27 particles with the Riesz repulsion 1/r⁹ in a periodic 3D cell

27 identical classical particles lie in a periodic cell of volume 27, which is a cube. They and their images interact by v(r) = 1/r⁹. Enclose e₀, the least value of the energy per particle e.

Bounds are rounded outwards (lower ones down, upper ones up). Gaps come from the printed bounds.

The edges are 3, 3, 3, and the wave exp(2πik·x) with indices (n₁ n₂ n₃) has k² = q/9, where q = n₁² + n₂² + n₃². Take Ewald's split v = s + w with s = ∫ exp(−τr²) τ^(7/2) dτ/Γ(9/2) over τ > π, and let a hat denote the Fourier transform. Then e = b + ½ Σ s(r) + ½ Σ m ŵ(k). The first sum is over a particle's partners and images, averaged over particles, and the second over k ≠ 0, with m = |Σ exp(2πik·x)|²/729. The constant is b = [ŵ(0) − w(0)]/2 = 0.825. Both sums are nonnegative, so e₀ ≥ 0.82.

A Bravais lattice fits if its reciprocal basis has integer indices with determinant ±27. The best found are:
basis | q | first three r (partners) | ½ Σ s | ½ Σ m ŵ | e, at most
(0 3 0) (3 1 0) (1 −1 −3) | 9, 10, 11 | 1 (2), 1.054 (2), 1.144 (2) | 1.52 | 0.25 | 2.60
(3 0 0) (1 −3 0) (1 −1 −3) | 9, 10, 11 | 1 (2), 1.054 (2), 1.077 (2) | 1.586 | 0.258 | 2.67
(0 3 0) (3 −1 0) (1 0 3) | 9, 10, 10 | 1 (2), 1.054 (2), 1.06 (2) | 1.65 | 0.27 | 2.75
(2 −1 −2) (2 2 1) (1 −3 1) | 9, 9, 11 | 1 (2), 1.054 (4), 1.202 (4) | 1.69 | 0.27 | 2.79
The best of 304 numerical descents is lower by 0.14. A particle's nearest partners average 0.15 at 1.01, 9.85 at 1.02–1.21, 0.15 at 1.22, 0.59 at 1.24–1.25, 1.04 at 1.29–1.32 and 0.89 at 1.34–1.35, and its verified energy gives e₀ ≤ 2.46.

Following Delsarte and Yudin, move a function g(x) = Σ g_k cos(2πk·x)/27 from the first sum to the second. Both stay nonnegative if g lies below s summed over images and g_k ≥ −ŵ(k), and the bound rises by [g₀ − g(0)]/2. Linear programs find g, and Taylor bounds on boxes prove the inequality. Gaps are relative to the 1.64 between b and the upper bound. Unused waves have g_k = 0, so their ½ Σ m ŵ is dropped, which is listed for the best trial on the same scale. The relaxed (dual) optimum can give an unused wave an impossible m ≤ −0.002, and the first with k² < 5.5 is named.
q up to | waves | lower bound | gap | dropped | violated | seconds
3 | 26 | 1.00 | 89% | 15% | m(2 0 0) = −0.71 | 0.1
6 | 80 | 1.79 | 41% | 14% | m(2 2 0) = −0.15 | 0.2
10 | 146 | 1.88 | 35% | 9.0% | m(4 0 0) = −0.079 | 0.3
21 | 436 | 2.13 | 20% | under 0.1% | m(4 2 2) = −0.035 | 0.5
32 | 750 | 2.16 | 18% | under 0.1% | m(4 4 4) = −0.12 | 1.7
43 | 1212 | 2.16 | 18% | under 0.1% | m(4 4 4) = −0.13 | 1.8
So 2.16 ≤ e₀ ≤ 2.46.

Some waves of the best certificate, with m averaged over those related by symmetry (uncertified; 0 means zero within the solvers' tolerance):
indices | number | q | k | ŵ | ŵ + g_k | m, relaxed | m, trial
(1 0 0) | 6 | 1 | 0.333 | 3.01 | 8.89 | 0 | 0.0001
(1 1 0) | 12 | 2 | 0.471 | 1.89 | 5.82 | 0 | 0.0001
(1 1 1) | 8 | 3 | 0.577 | 1.20 | 3.74 | 0 | 0.00048
(2 0 0) | 6 | 4 | 0.667 | 0.776 | 2.36 | 0 | 8×10⁻⁵
(2 1 0) | 24 | 5 | 0.745 | 0.506 | 1.37 | 0 | 0.00091
(2 1 1) | 24 | 6 | 0.816 | 0.332 | 0.791 | 0 | 0.0020
(2 2 0) | 12 | 8 | 0.943 | 0.145 | 0.11 | 0 | 0.0086
(2 2 1) | 24 | 9 | 1.000 | 0.0965 | 0.056 | 0 | 0.0052
(3 0 0) | 6 | 9 | 1.000 | 0.0965 | 0 | 0.0048 | 0.024
(3 1 0) | 24 | 10 | 1.054 | 0.0645 | 0 | 0.047 | 0.083
(3 1 1) | 24 | 11 | 1.106 | 0.0432 | 0 | 0.21 | 0.16
(2 2 2) | 8 | 12 | 1.155 | 0.0290 | 0 | 0.36 | 0.24
(3 2 0) | 24 | 13 | 1.202 | 0.0195 | 0 | 0.13 | 0.076
(3 2 1) | 48 | 14 | 1.247 | 0.0132 | 0 | 0.021 | 0.045
Over all waves, and from unrounded values, the trial's ½ Σ (ŵ + g_k) m is 32% of the gap, with 7% from (2 1 1), and its pairs' s − g is the rest.

The infinite fcc crystal has e = 2.21. That lies within the enclosure, so no frustration is proved.